Ground state of a quantum graph with one independent loop and five Dirichlet ends

The wires are AB, AC, AD, BE, DF, DG, EH, GH, BO, DO, EO, GO, HO of length 1. On each, the Hamiltonian is −d²/dx². At an end marked O, ψ = 0. At the vertices A to H, ψ is continuous and its outgoing slopes add up to zero. Bound the lowest level λ₁.

Bounds are rounded outwards (lower ones down, upper ones up), and the tabulated energies are rounded up. Gaps come from the printed bounds.

The total length is 13, and cutting AC or DF would isolate a part from O, so rearrangement onto an interval with one free end gives λ₁ ≥ π²/676 ≥ 0.0146.

The torsion function w solves −w″ = 1. Its vertex values, named after the vertices, obey Σ(own − neighbour's)/ℓ = Σℓ/2, summed over a vertex's wires, of lengths ℓ:

6A − 2B − 2C − 2D = 3
−2A + 6B − 2E = 3
−2A + 2C = 1
−A + 4D − F − G = 2
−2B + 6E − 2H = 3
−2D + 2F = 1
−2D + 6G − 2H = 3
−2E − 2G + 6H = 3

So (A, B, C, D, E, F, G, H) = (608, 399, 696, 465, 325, 553, 347, 312)/176.

wire | ℓ | w, with x from the first end | maximum | ∫w | ∫w²
AB | 1 | 38/11 − 11x/16 − x²/2 | 38/11 at A | 2.944 | 8.787
AC | 1 | 38/11 + x − x²/2 | 87/22 at C | 125/33 | 14.370
AD | 1 | 38/11 − 5x/16 − x²/2 | 38/11 at A | 3.132 | 9.864
BE | 1 | 399/176 + 7x/88 − x²/2 | 2.270 at x = 7/88 | 2.140 | 4.596
DF | 1 | 465/176 + x − x²/2 | 3.142 at F | 2.975 | 8.875
DG | 1 | 465/176 − 15x/88 − x²/2 | 2.642 at D | 2.390 | 5.752
EH | 1 | 325/176 + 75x/176 − x²/2 | 1.937 at x = 75/176 | 1.893 | 3.585
GH | 1 | 347/176 + 53x/176 − x²/2 | 2.017 at x = 53/176 | 1.955 | 3.829
BO | 1 | 399/176 − 311x/176 − x²/2 | 2.267 at B | 1.217 | 1.910
DO | 1 | 465/176 − 377x/176 − x²/2 | 2.642 at D | 1.404 | 2.555
EO | 1 | 325/176 − 237x/176 − x²/2 | 1.847 at E | 1.007 | 1.299
GO | 1 | 347/176 − 259x/176 − x²/2 | 1.972 at G | 1.069 | 1.468
HO | 1 | 39/22 − 14x/11 − x²/2 | 39/22 at H | 32/33 | 1.204

For a positive function, the least value of −w″/w is a lower bound (Barta), so λ₁ ≥ 1/max w ≥ 0.2528. As a trial state, w gives λ₁ ≤ ∫w/∫w² ≈ 26.884/68.094, at most 0.3949.

Grounding one more vertex (ψ = 0 there) gives a lowest level of at most λ₂. The new torsion function peaks at 1.799 for A, 2.556 for B, 49/20 for C, 2.292 for D, 92/27 for E, 3.291 for F, 91/27 for G and 18/5 for H. With A grounded it has B = 133/144, C = 1/2, D = 187/144, E = 61/48, F = 259/144, G = 67/48, H = 25/18 and peaks at F, so Barta gives λ₂ ≥ 0.555.

With more digits, the energy of w is 26.8845/68.0941 ≈ 0.394814, and its variance is 13/68.0941 − 0.394814² ≈ 0.03503. Temple's bound is 0.394814 − 0.03503/(0.555 − 0.394814), so λ₁ ≥ 0.1761, no better than Barta's 0.2528. Each further step solves −v″ = w and replaces w by v. The table gives its energy and variance, and Temple's bound both with λ₂ ≥ 0.555 and with λ₂ ≥ 1.05, which an exact count of levels proves.

step | upper | variance | lower, with 0.555 | with 1.05 | smaller gap/upper | time so far
1 | 0.39482 | 0.03503 | 0.1761 | 0.3413 | 14% | <1 ms
2 | 0.37701 | 0.00161 | 0.3679 | 0.3746 | 0.64% | 8 ms
3 | 0.3750554 | 0.000186 | 0.37402 | 0.37477 | 0.076% | 10 ms
4 | 0.374827 | 2.19×10⁻⁵ | 0.374705 | 0.374794 | 0.0088% | 10 ms